³⁴Cl in the d5/2–s1/2–d3/2 shell model with a Gaussian force

³⁴Cl is modelled as nine protons and nine neutrons outside an inert ¹⁶O core, in the finite basis of the orbits 0d5/2, 1s1/2 and 0d3/2 at ε = 0, 0.9 and 5.1 MeV. They interact only through the force v exp(−r₁₂²/(0.6 b)²), for oscillator orbitals of length b, with v = −72, −48, 0 and 0 MeV in triplet-even, singlet-even, triplet-odd and singlet-odd states. Bound the ground-state energy E, the lowest of 6,116 levels.

Bounds are rounded outwards (lower ones down, upper ones up). Gaps come from the printed numbers, and each set of other percentages is rounded to sum to 100%, counting any unlisted rest.

Diagonal elements of the interaction V, in MeV:
d5/2–d5/2, J = 0…5: −1.64, −1.37, −0.44, −0.88, −0.22, −1.63
d5/2–s1/2, J = 2, 3: −0.57, −1.43 (T = 0) and −0.57, 0 (T = 1)
d5/2–d3/2, J = 1…4: −3.01, −1.36, −0.75, −1.63 (T = 0) and 0, −0.22, 0, −0.87 (T = 1)
s1/2–s1/2, J = 0, 1: −1.35, −2.02
s1/2–d3/2, J = 1, 2: −1.43, −0.86 (T = 0) and 0, −0.38 (T = 1)
d3/2–d3/2, J = 0…3: −1.09, −1.09, −0.25, −1.37
Between J = 0 pairs in d5/2, s1/2, d3/2, V ≈ [−1.64, −0.53, −1.34; −0.53, −1.35, −0.43; −1.34, −0.43, −1.09].

Average over all determinants of protons (d5/2)⁶ (s1/2)² (d3/2)¹, neutrons (d5/2)⁶ (s1/2)² (d3/2)¹. Pair counts times means of the unrounded V, isospin 0 then 1, are 21·(−1.34352) + 45·(−0.38519) for d5/2–d5/2, 12·(−1.07307) + 36·(−0.23846) for d5/2–s1/2, 6·(−1.49059) + 18·(−0.37223) for d5/2–d3/2, 3·(−2.01969) + 3·(−1.34646) for s1/2–s1/2, 2·(−1.07307) + 6·(−0.23846) for s1/2–d3/2 and (5/8)·(−1.28469) + (3/8)·(−0.39384) for d3/2–d3/2. With Σε = 13.8, this centroid gives E ≤ −83.47.

H is the sum over 153 pairs of V + (ε₁ + ε₂)/17, whose lowest eigenvalues, with their (J, T), are at least −4.309 (1, 0), −2.819 (0, 1), −2.234 (3, 0), −2.055 (2, 0), −1.940 (1, 0), −1.635 (5, 0), −1.474 (1, 0), −1.363 (2, 1) and −1.335 (4, 0). So E ≥ 153·(−4.309) ≥ −659.28. By Yang's bound one pair state holds at most 18·8/(2·24) = 3 pairs, so filling the multiplets gives E ≥ 9·(−4.309) + 9·(−2.819) + 21·(−2.234) + 15·(−2.055) + 9·(−1.940) + 33·(−1.635) + 9·(−1.474) + 45·(−1.363) + 3·(−1.335) ≥ −291.92.

Minimizing ⟨H⟩ over two-body density matrices that obey necessary conditions gives a lower bound. Coupled to good angular momentum, the matrix has 63 entries. D, Q and G require ⟨O†O⟩ ≥ 0 for O = aa, a†a† and a†a, and T1 and T2 require ⟨O†O + OO†⟩ ≥ 0 for a†a†a† and a†a†a, in blocks labelled by the rank and isospin of O. Where a row's optimum clearly violates a block not yet imposed, one is named.
conditions | blocks, largest size | E ≥ | gap | violated eigenvalue | time
D | 10, 5 | −659.17 | 35219% | G(0, 1): −12 | 20 ms
DQ | 20, 5 | −122.62 | 2302% | G(0, 1): −1.1 | 30 ms
DG | 22, 8 | −89.24 | 254% | Q(0, 1): −0.15 | 60 ms
DQG | 32, 8 | −87.83 | 167% | T2(3/2, 1/2): −0.062 | 0.1 s
+T1 | 45, 22 | −87.83 | 167% | T2(3/2, 1/2): −0.063 | 0.2 s
+T2 | 60, 66 | −87.07 | 121% | – | 1 s
From above, Hartree–Fock (0.2 s) gives −83.98 and diagonalization (6,116 states, 1 s) gives −85.10. So −87.07 ≤ E ≤ −85.10 MeV, with the lower bound from the +T2 row, whose own certificate isn't printed. Gaps to that upper bound are shares of 1.63 MeV, the trial state's gain below the centroid.

In the trial state, the DQG certificate's squares make up its gap of 2.73 MeV (G 90%, Q 10%). Of its 12 G blocks, these matter most. Listed, from unrounded values, are the lowest eigenvalue at the DQ optimum, the MeV lost if the block is dropped, its squares' value in the trial state, and the main transitions in its leading square.
block | eigenvalue | loss | value | transitions
(0, 1) | −1.07 | 4.7 | 1.45 | 59% d5/2→d5/2, 29% d3/2→d3/2, 12% s1/2→s1/2
(1, 0) | −1.07 | 2.8 | 0.04 | 79% d5/2→d5/2, 10% d3/2→d3/2, 6% d3/2→d5/2
(1, 1) | −0.29 | 1.2 | 0.58 | 55% d3/2→d5/2, 24% d5/2→d5/2, 12% s1/2→s1/2
(3, 0) | −1.04 | 0.80 | 0.11 | 50% d5/2→d5/2, 39% d3/2→d5/2, 9% d3/2→d3/2
(2, 0) | −0.86 | 0.65 | 0.14 | 50% d3/2→d5/2, 39% d3/2→s1/2, 4% s1/2→d3/2
(2, 1) | −1.05 | 0.083 | 0.09 | 29% d3/2→d5/2, 28% d3/2→s1/2, 25% s1/2→d5/2
(4, 0) | −0.09 | 0.019 | 0.04 | 89% d3/2→d5/2, 8% d5/2→d3/2

The orbits' occupations (uncertified), and the number of pairs in the fullest J = 0 isotriplet, with I the total spin:
optimum | d5/2 | s1/2 | d3/2 | pairs | ⟨I²⟩
DQ | 9.25 | 3.28 | 5.47 | 1.92 | −106.3
DQG | 11.46 | 3.75 | 2.79 | 3.13 | 0.007
+T1 | 11.44 | 3.75 | 2.81 | 3.13 | 0.01
+T2 | 11.36 | 3.80 | 2.84 | 3.14 | 0.4
Hartree–Fock | 11.99 | 3.98 | 2.03 | 2.99 | 12.2
diagonalization | 11.72 | 3.92 | 2.37 | 3.06 | 0

With ⟨H⟩ ≤ −85.1 added, the last rung proves that the lowest state has, on average, 10.15 to 11.97 nucleons in d5/2, 2.74 to 4.00 in s1/2 and 2.07 to 4.27 in d3/2.